Delsarte–Yudin bounds for 10 pure states on ℂP² with the flat-topped repulsion exp(−(r/0.8)⁴)

N = 10 pure states of a system with 3 levels act as classical particles. Unit vectors x and y have the distance r = √(1 − |⟨x,y⟩|²). The energy E sums exp(−(r/0.8)⁴) over all 45 pairs, and E₀ is its minimum. Particles may coincide.

Bounds are rounded outwards (lower ones down, upper ones up). Gaps and the slack on the trial come from the printed bounds, and shares of the slack are rounded so that they add up.

Write exp(−(r/0.8)⁴) as f(t), with t = |⟨x,y⟩|². The zonal polynomials of ℂP² are P₁ = (3t − 1)/2, P₂ = (10t² − 8t + 1)/3, P₃ = (35t³ − 45t² + 15t − 1)/4, P₄ = (126t⁴ − 224t³ + 126t² − 24t + 1)/5, P₅ = (462t⁵ − 1050t⁴ + 840t³ − 280t² + 35t − 1)/6, … By the addition theorem, each structure factor S_k = 1 + (1/5) Σ_pairs P_k(t) is a sum of squares. For h = Σ c_k P_k,
E = 50 c₀ − 5 h(1) + Σ_pairs (f − h) + 5 Σ_(k≥1) c_k S_k,
so E₀ ≥ 50 c₀ − 5 h(1) if h ≤ f and c₁, c₂, … ≥ 0. Numerically f = 0.374 + 0.707 P₁ + 0.114 P₂ − 0.159 P₃ − 0.0505 P₄ + 0.00964 P₅ + 0.00539 P₆ + … The negative P₃ term rules out h = f.

Linear programs find h, and interval arithmetic proves h ≤ f. The dual optimum (uncertified) gives a particle w partners at each contact point t, and its first negative S_k shows the least degree worth trying next.
degree | t (w) with w ≥ 0.01 | f(t) | lower bound | next S_k ≤ −0.002 (k ≤ 20) | seconds
1 | 0.259 (9) | 0.262 | 11.787 | S₂ = −0.21 | 0.07
2 | 0.25 (8.9), 1 (0.11) | 0.253, 1 | 11.812 | – | 0.05

The best of 300 descents puts the particles on 9 sites, to within r = 0.02: 1 site holding 2 and 8 sites holding 1. Pairs of sites lie at t = 0.205 (×8), 0.253 (×24), 0.347 (×4). Its S_k start 0.022, 0.20, 2.2, 0.92, 0.90, 1.6. Its verified energy gives 11.812 ≤ E₀ ≤ 11.976. Random positions average 16.828, so the correlation energy (the amount that the upper bound saves) is 4.852. Relative to the correlation energy, the gap is 3.9% at degree 1 and 3.4% at 2.

A short certificate is exactly
h = 0.3321 + 0.632 P₁,
with h ≤ f proved on 9 subintervals. It has h(1) = 0.9641 against f(1) = 1, so E₀ ≥ 11.784. Its slack on the trial is 0.192. From unrounded values, S₁ supplies 35.6% of that. The table shares out the rest, assigning the trial's pairs to the nearest local minimum of f − h.
t | P₁ | f | h | pairs | share of slack
0.26 | −0.11 | 0.2627 | 0.2626 | 44 | 45.6%
1 | 1 | 1.0000 | 0.9641 | 1 | 18.8%

The same h gives E₀ ≥ 0.16605N² − 0.48205N for every N.
N | lower | trial's sites × occupancy | upper
8 | 6.7708 | 8×1 | 6.8536
9 | 9.11160 | 9×1 | 9.11780
10 | 11.784 | 1×2 + 8×1 | 11.976
11 | 14.789 | 2×2 + 7×1 | 15.103
12 | 18.126 | 3×2 + 6×1 | 18.509

Must particles come close? If all pairs have r ≥ r₀, h ≤ f is only needed there, and degree 20 gives E ≥ 11.908 for r₀ = 0.4, E ≥ 11.961 for r₀ = 0.5 and E ≥ 12.018 for r₀ = 0.6. The last exceeds the upper bound, so every ground state has a pair with r < 0.6.